# A lower bound for every wave function made of electron pairs in fixed orbitals: 4 electrons in 5 orbitals of TiH₄

TiH₄, tetrahedral at the metal. Bond lengths in Å: Ti–H3, Ti–H4 1.73. We keep 4 electrons in 5 localized RHF/def2-SVP orbitals, and freeze the other 22. Filled in the mean field: 1 = σ(Ti–H3), 2 = σ(Ti–H4). Empty: 3 = dz²(Ti), 4 = σ*(Ti–H3), 5 = σ*(Ti–H4). Only h_pp and the Coulomb and exchange integrals are kept, as no others matter below.

H = Σ h_pq E_pq + ½ Σ (pq|rs) (E_pq E_rs − δ_qr E_ps), where E_pq = a†_p↑ a_q↑ + a†_p↓ a_q↓. It is defined by these rounded integrals, in units of 10 millihartree, with h_pq = h_qp and (pq|rs) = (qp|rs) = (rs|pq). Any others are zero.
h11 = −148, h22 = −148, h33 = −135, h44 = −113, h55 = −113
(11|11) = 53, (11|22) = 24, (11|33) = 36, (11|44) = 41, (11|55) = 30, (22|22) = 53, (22|33) = 36, (22|44) = 30, (22|55) = 41, (33|33) = 64, (33|44) = 47, (33|55) = 47, (44|44) = 46, (44|55) = 39, (55|55) = 46
(13|13) = 1, (14|14) = 11, (15|15) = 1, (23|23) = 1, (24|24) = 1, (25|25) = 11, (34|34) = 1, (35|35) = 1, (45|45) = 2

Proved bounds are rounded outwards, the gaps between them come from the printed numbers, and a number after “at most” is rounded up. Means, estimates and other approximate numbers below are rounded one at a time, so a list of them can miss its exact total in the last digit, and one that shows as zero may just be small.

Let E be the lowest energy of 4 electrons among states in which each of these orbitals is either empty or doubly occupied (seniority zero). They include perfect pairing, the antisymmetrized geminal power and pair coupled cluster in these orbitals, so a lower bound on E limits the expectation value of H in any of those wave functions.

## Pairs as hard-core bosons

Let b_p = a_p↓ a_p↑ and N_p = b_p†b_p, which is 0 or 1. The b of different orbitals commute, and b_p b_p† = 1 − N_p. On these states
H = Σ_p (2 h_pp + (pp|pp)) N_p + Σ_{p<q} (4 (pp|qq) − 2 K_pq) N_p N_q + Σ_{p<q} K_pq (b_p†b_q + b_q†b_p),
with K_pq = (pq|pq). Count departures from the mean-field state Φ by x_i = 1 − N_i for its filled orbitals and x_a = N_a for its empty ones. Then the first two sums are
D = −390 + 147 x1 + 147 x2 + 78 x3 + 80 x4 + 80 x5 + 96 x1x2 − 142 x1x3 − 142 x1x4 − 118 x1x5 − 142 x2x3 − 118 x2x4 − 142 x2x5 + 186 x3x4 + 186 x3x5 + 152 x4x5

## A trial state

Moving a pair from i to a raises D by some Δ. If that were the only excitation, it would have the amplitude −t, with t = K/(Δ/2 + √(Δ²/4 + K²)), and would lower the energy by K t. These are the main ones.

| i → a | K | Δ | t | K t |
| --- | --- | --- | --- | --- |
| 1 → 3 | 1 | 83 | 0.012 | 0.01 |
| 1 → 4 | 11 | 85 | 0.127 | 1.40 |
| 1 → 5 | 1 | 109 | 0.009 | 0.01 |
| 2 → 3 | 1 | 83 | 0.012 | 0.01 |
| 2 → 4 | 1 | 109 | 0.009 | 0.01 |
| 2 → 5 | 11 | 85 | 0.127 | 1.40 |

Tuning the amplitudes numerically for the lowest energy gives
ψ = exp(−0.01 b3†b1 − 0.13 b4†b1 − 0.01 b5†b1 − 0.01 b3†b2 − 0.01 b4†b2 − 0.13 b5†b2) Φ.
Summing exactly over its 10 configurations gives ⟨x⟩ ≈ (0.017, 0.017, 0.000, 0.017, 0.017). D has the mean −387.134 and the hops −5.687, both rounded up, so E ≤ −392.82.

## A nearly linear bound on D

The squares will need a positive multiple of each x, so first get rid of most of D's products. They are large, but they are nearly those of the square of the total charge. With y_i = −x_i and y_a = x_a, the sum Σ y is zero, so we may subtract (Σ λ_p y_p)(Σ y). That takes λ_p + λ_q from the coefficient of each y_p y_q, and λ_p from that of x_p, as x² = x. If every y_p y_q had the same coefficient, taking each λ to be half of it would remove them all. In general we tune the λ numerically for the best final bound, together with the bounds on the products that remain. That tuning allows the square of any combination of the b, or of the b†, and not only the simpler squares in the next section. Tuning the λ, with general squares and nothing rounded, reaches a lower bound of about −392.83 (computed, not proved). With
λ = (48, 48, 94, 76, 76),
D = −390 + 99 x1 + 99 x2 − 16 x3 + 4 x4 + 4 x5 − 18 x1x4 + 6 x1x5 + 6 x2x4 − 18 x2x5 + 16 x3x4 + 16 x3x5
Keep each positive product k_ia x_i x_a whose filled and empty orbitals are joined by a hop, and drop the other positive products. Bound each negative one by its own x, using x_p (1 − x_q) ≥ 0:
−18 x1x4 ≥ −18 x4, −18 x2x5 ≥ −18 x5
That leaves
D ≥ −390 + 99 x1 + 99 x2 − 16 x3 − 14 x4 − 14 x5 + 6 x1x5 + 6 x2x4

## Squares that vanish to first order

To first order in its amplitudes, a state like ψ is annihilated by B_i = b_i† + Σ_a t_ia b_a† and by B_a = b_a + Σ_i t_ia b_i. Subtract Σ z_p B_p†B_p from H. Subtract the square of b_i†b_a + t_ia too, with the weight k_ia, which uses up a kept product and costs k_ia t_ia². That removes the hop between i and a exactly if t_ia = K_ia/(z_i + z_a + k_ia). The squares of the B also contain z_p x_p + r_p (1 − x_p), where r_p = Σ_q z_q t_pq², which we round up, and the r are what lowers the bound. A hop c between two filled or two empty orbitals becomes a square when |c| (x_p + x_q) is added, so that is taken from the x too. The z should be as large as all this allows. Subtracting μ Σ y trades the filled orbitals' coefficients against the empty ones'. The numerically tuned value μ = −59 leaves room for
z = (40.5, 40.5, 41.1, 42.8, 42.8)
B1 = b1† + (1/81.6) b3† + (11/83.3) b4† + (1/89.3) b5†
B2 = b2† + (1/81.6) b3† + (1/89.3) b4† + (11/83.3) b5†
B3 = b3 + (1/81.6) b1 + (1/81.6) b2
B4 = b4 + (11/83.3) b1 + (1/89.3) b2
B5 = b5 + (1/89.3) b1 + (11/83.3) b2

The squares' cross terms also change the hops between two filled or two empty orbitals, to c = K_pq − Σ_s z_s t_ps t_qs. The table below adds up their unrounded sizes for each orbital, and rounds up. The c are about
−0.13 for 1–2, 0.93 for 3–4, 0.93 for 3–5, 1.88 for 4–5

| orbital | coefficient of x, with μ | z | r | sizes of its leftover hops | what is left |
| --- | --- | --- | --- | --- | --- |
| 1 | 40 | 40.5 | 0.758 | 0.14 | 0.118 |
| 2 | 40 | 40.5 | 0.758 | 0.14 | 0.118 |
| 3 | 43 | 41.1 | 0.013 | 1.86 | 0.053 |
| 4 | 45 | 42.8 | 0.712 | 2.81 | 0.102 |
| 5 | 45 | 42.8 | 0.712 | 2.81 | 0.102 |

No leftover is negative. The terms k t² add up to at most 0.002. Hence E ≥ −390 − 0.758 − 0.758 − 0.013 − 0.712 − 0.712 − 0.002 = −392.955.

The lower bound is at most 0.14 below the upper bound. Evaluating each nonnegative part in ψ shows where that slack lies.

| part | slack |
| --- | --- |
| the squares for the filled orbitals | 0.00 |
| the squares for the empty orbitals | 0.00 |
| the squares for the leftover hops | 0.11 |
| the squares of the b_i†b_a + t | 0.00 |
| the products that were dropped or bounded | 0.00 |
| the leftover terms in x, and rounding | 0.01 |
| rounding of the total and of the rows above | 0.02 |

## Putting the other hops to work

A hop K between two filled or two empty orbitals was paid for by the plain square of b_p + b_q or its adjoint, which doesn't vanish on ψ. Use the square of B_p + B_q instead. It pays for part of the main hops as well, and should win back up to about K Σ_s (t_ps + t_qs)².

| hop | K | estimated gain |
| --- | --- | --- |
| 3–4 | 1 | 0.02 |
| 3–5 | 1 | 0.02 |
| 4–5 | 2 | 0.08 |

Do this for 3–4, 3–5 and 4–5. So subtract Σ Z_pq B_p†B_q, where the matrix Z has z on its diagonal and these K off it, and is positive definite. The amplitudes must now solve Σ_j Z_ij t_ja + Σ_b t_ib Z_ba + k_ia t_ia = K_ia, and r_p = Σ t_pq Z_qs t_sp. With μ = −58, take
z = (41.5, 41.5, 41.8, 44.5, 44.5)
B1 = b1† + 0.0104 b3† + 0.1276 b4† + 0.008 b5†
B2 = b2† + 0.0104 b3† + 0.008 b4† + 0.1276 b5†
B3 = b3 + 0.0104 b1 + 0.0104 b2
B4 = b4 + 0.1276 b1 + 0.008 b2
B5 = b5 + 0.008 b1 + 0.1276 b2

The squares' cross terms also change the hops between two filled or two empty orbitals, to c = K_pq − Z_pq − Σ t_ps Z_su t_uq. The table below adds up their unrounded sizes for each orbital, and rounds up. The c are about
−0.13 for 1–2, −0.06 for 3–4, −0.06 for 3–5, −0.08 for 4–5

| orbital | coefficient of x, with μ | z | r | sizes of its leftover hops | what is left |
| --- | --- | --- | --- | --- | --- |
| 1 | 41 | 41.5 | 0.739 | 0.14 | 0.099 |
| 2 | 41 | 41.5 | 0.739 | 0.14 | 0.099 |
| 3 | 42 | 41.8 | 0.009 | 0.12 | 0.089 |
| 4 | 44 | 44.5 | 0.679 | 0.15 | 0.029 |
| 5 | 44 | 44.5 | 0.679 | 0.15 | 0.029 |

No leftover is negative. Rounding the amplitudes leaves hops between filled and empty orbitals whose sizes add up to at most 0.008. The terms k t² add up to at most 0.001. Hence E ≥ −390 − 0.739 − 0.739 − 0.009 − 0.679 − 0.679 − 0.008 − 0.001 = −392.854.

The lower bound is at most 0.04 below the upper bound. Evaluating each nonnegative part in ψ shows where that slack lies.

| part | slack |
| --- | --- |
| the squares for the filled orbitals | 0.00 |
| the squares for the empty orbitals | 0.00 |
| the squares for the leftover hops | 0.01 |
| the squares of the b_i†b_a + t | 0.00 |
| the products that were dropped or bounded | 0.00 |
| the leftover terms in x, and rounding | 0.01 |
| rounding of the total and of the rows above | 0.02 |

## Testing a natural-orbital functional

Piris's functional PNOF7 prescribes the means of x_p x_q and b_p†b_q directly, without a wave function. Pair the orbitals as 1–4 and 2–5, and let φ_p = √(⟨x_p⟩(1 − ⟨x_p⟩)). The two orbitals of a pair are excited together, with ⟨b_i†b_a⟩ = −φ_i. Orbitals of different pairs are excited independently, and yet have ⟨b_p†b_q⟩ = −φ_p φ_q. With ⟨x⟩ = 0.017 and 0.017 for the pairs, which is near its minimum, and 0 for any other orbital, its energy is about −392.93. That is below the bound, so no paired state has these means, and some part of the proof must be negative for them.

| part | value for PNOF7 |
| --- | --- |
| the squares for the filled orbitals | −0.01 |
| the squares for the empty orbitals | −0.10 |
| the squares for the leftover hops | 0.02 |
| the squares of the b_i†b_a + t | 0.00 |
| the products that were dropped or bounded | 0.00 |
| the leftover terms in x, and rounding | 0.01 |

## Result

So, rounding outwards, −392.86 ≤ E ≤ −392.82 is proved for this Hamiltonian. The window is 0.04 wide (about 0.40 millihartree), against the 2.82 by which the upper bound lies below the mean-field determinant. Diagonalizing in floating point gives E ≈ −392.83, which isn't part of the proof.

# The same method for 10 electrons in 8 orbitals of the molecule C#[Si]Cl

The molecule CHClSi (SMILES C#[Si]Cl). It lies in the xy plane. Bond lengths in Å: C–Si 1.70. We keep 10 electrons in 8 localized RHF/6-31G* orbitals, and freeze the other 28. Filled in the mean field: 1 = σ(C–Si), 2 = p(Cl), 3 = pz(Cl), 4 = sp(C) − sp(Si), 5 = πz(C–Si). Empty: 6 = π*(C–Si), 7 = πz*(C–Si), 8 = σ*(C–Si). Only h_pp and the Coulomb and exchange integrals are kept, as no others matter below.

H = Σ h_pq E_pq + ½ Σ (pq|rs) (E_pq E_rs − δ_qr E_ps), where E_pq = a†_p↑ a_q↑ + a†_p↓ a_q↓. It is defined by these rounded integrals, in units of 10 millihartree, with h_pq = h_qp and (pq|rs) = (qp|rs) = (rs|pq). Any others are zero.
h11 = −364, h22 = −300, h33 = −300, h44 = −291, h55 = −289, h66 = −275, h77 = −273, h88 = −280
(11|11) = 58, (11|22) = 18, (11|33) = 18, (11|44) = 41, (11|55) = 43, (11|66) = 39, (11|77) = 40, (11|88) = 50, (22|22) = 51, (22|33) = 46, (22|44) = 18, (22|55) = 18, (22|66) = 21, (22|77) = 21, (22|88) = 21, (33|33) = 51, (33|44) = 18, (33|55) = 18, (33|66) = 20, (33|77) = 21, (33|88) = 20, (44|44) = 40, (44|55) = 35, (44|66) = 38, (44|77) = 35, (44|88) = 37, (55|55) = 39, (55|66) = 34, (55|77) = 37, (55|88) = 39, (66|66) = 38, (66|77) = 34, (66|88) = 38, (77|77) = 38, (77|88) = 38, (88|88) = 48
(14|14) = 7, (15|15) = 7, (16|16) = 3, (17|17) = 3, (18|18) = 10, (23|23) = 3, (26|26) = 2, (28|28) = 1, (37|37) = 2, (45|45) = 2, (46|46) = 12, (47|47) = 3, (48|48) = 2, (56|56) = 1, (57|57) = 11, (58|58) = 3, (67|67) = 2, (68|68) = 5, (78|78) = 3

Let E be the lowest energy of 10 electrons among states in which each of these orbitals is either empty or doubly occupied (seniority zero).

## Pairs as hard-core bosons

On these states
H = Σ_p (2 h_pp + (pp|pp)) N_p + Σ_{p<q} (4 (pp|qq) − 2 K_pq) N_p N_q + Σ_{p<q} K_pq (b_p†b_q + b_q†b_p),
with K_pq = (pq|pq). Count departures from the mean-field state Φ by x_i = 1 − N_i for its filled orbitals and x_a = N_a for its empty ones. Then the first two sums are
D = −1795 + 218 x1 + 155 x2 + 155 x3 + 112 x4 + 101 x5 + 60 x6 + 70 x7 + 124 x8 + 72 x1x2 + 72 x1x3 + 150 x1x4 + 158 x1x5 − 150 x1x6 − 154 x1x7 − 180 x1x8 + 178 x2x3 + 72 x2x4 + 72 x2x5 − 80 x2x6 − 84 x2x7 − 82 x2x8 + 72 x3x4 + 72 x3x5 − 80 x3x6 − 80 x3x7 − 80 x3x8 + 136 x4x5 − 128 x4x6 − 134 x4x7 − 144 x4x8 − 134 x5x6 − 126 x5x7 − 150 x5x8 + 132 x6x7 + 142 x6x8 + 146 x7x8

## A trial state

Of the twelve excitations with a nonzero K, we keep only the ten with the largest t.

| i → a | K | Δ | t | K t |
| --- | --- | --- | --- | --- |
| 1 → 6 | 3 | 128 | 0.023 | 0.07 |
| 1 → 7 | 3 | 134 | 0.022 | 0.07 |
| 1 → 8 | 10 | 162 | 0.061 | 0.61 |
| 2 → 6 | 2 | 135 | 0.015 | 0.03 |
| 4 → 6 | 12 | 44 | 0.255 | 3.06 |
| 4 → 7 | 3 | 48 | 0.062 | 0.19 |
| 4 → 8 | 2 | 92 | 0.022 | 0.04 |
| 5 → 6 | 1 | 27 | 0.037 | 0.04 |
| 5 → 7 | 11 | 45 | 0.231 | 2.54 |
| 5 → 8 | 3 | 75 | 0.040 | 0.12 |

Tuning the amplitudes numerically for the lowest energy gives
ψ = exp(−0.01 b6†b1 − 0.01 b7†b1 − 0.06 b8†b1 − 0.01 b6†b2 − 0.25 b6†b4 − 0.04 b7†b4 − 0.23 b7†b5 − 0.02 b8†b5) Φ.
Summing exactly over its 27 configurations gives ⟨x⟩ ≈ (0.004, 0.000, 0.000, 0.060, 0.051, 0.059, 0.052, 0.004). D has the mean −1789.443 and the hops −11.929, both rounded up, so E ≤ −1801.37.

## A nearly linear bound on D

With y_i = −x_i and y_a = x_a, the sum Σ y is zero, so we may subtract (Σ λ_p y_p)(Σ y). Tuning the λ, with general squares and nothing rounded, reaches a lower bound of about −1801.50 (computed, not proved). With
λ = (85, 3, 1, 65, 71, 63, 69, 79),
D = −1795 + 133 x1 + 152 x2 + 154 x3 + 47 x4 + 30 x5 − 3 x6 + x7 + 45 x8 − 16 x1x2 − 14 x1x3 + 2 x1x5 − 2 x1x6 − 16 x1x8 + 174 x2x3 + 4 x2x4 − 2 x2x5 − 14 x2x6 − 12 x2x7 + 6 x3x4 − 16 x3x6 − 10 x3x7 + 14 x5x7 − 2 x7x8
Keep each positive product k_ia x_i x_a whose filled and empty orbitals are joined by a hop, and drop the other positive products. Bound each negative one by its own x, using x_p (1 − x_q) ≥ 0:
−16 x1x2 ≥ −16 x2, −14 x1x3 ≥ −14 x3, −2 x1x6 ≥ −2 x1, −16 x1x8 ≥ −16 x1, −2 x2x5 ≥ −2 x2, −14 x2x6 ≥ −14 x2, −12 x2x7 ≥ −12 x2, −16 x3x6 ≥ −16 x3, −10 x3x7 ≥ −10 x3, −2 x7x8 ≥ −2 x8
That leaves
D ≥ −1795 + 115 x1 + 108 x2 + 114 x3 + 47 x4 + 30 x5 − 3 x6 + x7 + 43 x8 + 14 x5x7

## Squares that vanish to first order

Subtract Σ z_p B_p†B_p from H. Subtract the square of b_i†b_a + t_ia too, with the weight k_ia, which uses up a kept product and costs k_ia t_ia². That removes the hop between i and a exactly if t_ia = K_ia/(z_i + z_a + k_ia). The numerically tuned value μ = −14 leaves room for
z = (87.7, 90.8, 96.8, 25.7, 9, 8.6, 12.4, 50.3)
B1 = b1† + (3/96.3) b6† + (3/100.1) b7† + (10/138) b8†
B2 = b2† + (2/99.4) b6† + (1/141.1) b8†
B3 = b3† + (2/109.2) b7†
B4 = b4† + (12/34.3) b6† + (3/38.1) b7† + (2/76) b8†
B5 = b5† + (1/17.6) b6† + (11/35.4) b7† + (3/59.3) b8†
B6 = b6 + (3/96.3) b1 + (2/99.4) b2 + (12/34.3) b4 + (1/17.6) b5
B7 = b7 + (3/100.1) b1 + (2/109.2) b3 + (3/38.1) b4 + (11/35.4) b5
B8 = b8 + (10/138) b1 + (1/141.1) b2 + (2/76) b4 + (3/59.3) b5

The squares' cross terms also change the hops between two filled or two empty orbitals, to c = K_pq − Σ_s z_s t_ps t_qs. The table below adds up their unrounded sizes for each orbital, and rounds up. The c are about
−0.03 for 1–2, −0.01 for 1–3, 6.78 for 1–4, 6.68 for 1–5, 3.00 for 2–3, −0.07 for 2–4, −0.03 for 2–5, −0.02 for 3–4, −0.07 for 3–5, 1.46 for 4–5, 1.05 for 6–7, 4.53 for 6–8, 2.61 for 7–8

| orbital | coefficient of x, with μ | z | r | sizes of its leftover hops | what is left |
| --- | --- | --- | --- | --- | --- |
| 1 | 101 | 87.7 | 0.284 | 13.51 | 0.074 |
| 2 | 94 | 90.8 | 0.007 | 3.13 | 0.077 |
| 3 | 100 | 96.8 | 0.005 | 3.1 | 0.105 |
| 4 | 33 | 25.7 | 1.165 | 8.33 | 0.135 |
| 5 | 16 | 9 | 1.354 | 8.25 | 0.104 |
| 6 | 11 | 8.6 | 3.297 | 5.58 | 0.117 |
| 7 | 15 | 12.4 | 1.14 | 3.67 | 0.07 |
| 8 | 57 | 50.3 | 0.506 | 7.15 | 0.056 |

No leftover is negative. The terms k t² add up to at most 1.352. Hence E ≥ −1795 − 0.284 − 0.007 − 0.005 − 1.165 − 1.354 − 3.297 − 1.14 − 0.506 − 1.352 = −1804.11.

The lower bound is at most 2.74 below the upper bound.

| part | slack |
| --- | --- |
| the squares for the filled orbitals | 0.54 |
| the squares for the empty orbitals | 0.32 |
| the squares for the leftover hops | 1.67 |
| the squares of the b_i†b_a + t | 0.16 |
| the products that were dropped or bounded | 0.02 |
| the leftover terms in x, and rounding | 0.03 |

## Putting the other hops to work

A hop K between two filled or two empty orbitals was paid for by the plain square of b_p + b_q or its adjoint, which doesn't vanish on ψ. Use the square of B_p + B_q instead.

| hop | K | estimated gain |
| --- | --- | --- |
| 1–4 | 7 | 1.17 |
| 1–5 | 7 | 0.97 |
| 2–3 | 3 | 0.00 |
| 4–5 | 2 | 0.65 |
| 6–7 | 2 | 0.65 |
| 6–8 | 5 | 0.82 |
| 7–8 | 3 | 0.46 |

Do this for 1–4, 1–5, 4–5, 6–7, 6–8 and 7–8, and skip any hop whose estimate is under 5% of the largest. So subtract Σ Z_pq B_p†B_q, where the matrix Z has z on its diagonal and these K off it, and is positive definite. The amplitudes must now solve Σ_j Z_ij t_ja + Σ_b t_ib Z_ba + k_ia t_ia = K_ia, and r_p = Σ t_pq Z_qs t_sp. With μ = −16, take
z = (98.8, 88.8, 94.8, 31.4, 14.4, 14.4, 17.2, 58.9)
B1 = b1† + 0.008 b6† + 0.0074 b7† + 0.0618 b8†
B2 = b2† + 0.0191 b6† − 0.0005 b7† + 0.0061 b8†
B3 = b3† − 0.0003 b6† + 0.0179 b7† − 0.0003 b8†
B4 = b4† + 0.2592 b6† + 0.0402 b7† + 0.0011 b8†
B5 = b5† − 0.0061 b6† + 0.2369 b7† + 0.0257 b8†
B6 = b6 + 0.008 b1 + 0.0191 b2 − 0.0003 b3 + 0.2592 b4 − 0.0061 b5
B7 = b7 + 0.0074 b1 − 0.0005 b2 + 0.0179 b3 + 0.0402 b4 + 0.2369 b5
B8 = b8 + 0.0618 b1 + 0.0061 b2 − 0.0003 b3 + 0.0011 b4 + 0.0257 b5

The squares' cross terms also change the hops between two filled or two empty orbitals, to c = K_pq − Z_pq − Σ t_ps Z_su t_uq. The table below adds up their unrounded sizes for each orbital, and rounds up. The c are about
−0.03 for 1–2, 0.00 for 1–3, −0.13 for 1–4, −0.17 for 1–5, 3.00 for 2–3, −0.08 for 2–4, −0.02 for 2–5, −0.02 for 3–4, −0.07 for 3–5, −0.30 for 4–5, −0.46 for 6–7, −0.19 for 6–8, −0.26 for 7–8

| orbital | coefficient of x, with μ | z | r | sizes of its leftover hops | what is left |
| --- | --- | --- | --- | --- | --- |
| 1 | 99 | 98.8 | 0.235 | 0.34 | 0.095 |
| 2 | 92 | 88.8 | 0.009 | 3.14 | 0.069 |
| 3 | 98 | 94.8 | 0.006 | 3.1 | 0.106 |
| 4 | 31 | 31.4 | 1.041 | 0.54 | 0.101 |
| 5 | 14 | 14.4 | 1.034 | 0.57 | 0.064 |
| 6 | 13 | 14.4 | 2.171 | 0.66 | 0.111 |
| 7 | 17 | 17.2 | 0.962 | 0.72 | 0.042 |
| 8 | 59 | 58.9 | 0.414 | 0.45 | 0.064 |

No leftover is negative. Rounding the amplitudes leaves hops between filled and empty orbitals whose sizes add up to at most 0.031. The terms k t² add up to at most 0.786. Hence E ≥ −1795 − 0.235 − 0.009 − 0.006 − 1.041 − 1.034 − 2.171 − 0.962 − 0.414 − 0.031 − 0.786 = −1801.689.

The lower bound is at most 0.32 below the upper bound.

| part | slack |
| --- | --- |
| the squares for the filled orbitals | 0.06 |
| the squares for the empty orbitals | 0.02 |
| the squares for the leftover hops | 0.12 |
| the squares of the b_i†b_a + t | 0.04 |
| the products that were dropped or bounded | 0.02 |
| the leftover terms in x, and rounding | 0.05 |
| rounding of the total and of the rows above | 0.01 |

## Testing a natural-orbital functional

Piris's functional PNOF7 prescribes the means of x_p x_q and b_p†b_q directly, without a wave function. Pair the orbitals as 1–8, 4–6 and 5–7, and let φ_p = √(⟨x_p⟩(1 − ⟨x_p⟩)). With ⟨x⟩ = 0.014, 0.098 and 0.086 for the pairs, which is near its minimum, and 0 for any other orbital, its energy is about −1803.78. That is below the bound, so no paired state has these means, and some part of the proof must be negative for them.

| part | value for PNOF7 |
| --- | --- |
| the squares for the filled orbitals | −1.60 |
| the squares for the empty orbitals | −1.16 |
| the squares for the leftover hops | 0.42 |
| the squares of the b_i†b_a + t | 0.13 |
| the products that were dropped or bounded | 0.05 |
| the leftover terms in x, and rounding | 0.07 |

## Result

So, rounding outwards, −1801.69 ≤ E ≤ −1801.37 is proved for this Hamiltonian. The window is 0.32 wide (about 3.2 millihartree), against the 6.37 by which the upper bound lies below the mean-field determinant. Diagonalizing in floating point gives E ≈ −1801.41, which isn't part of the proof.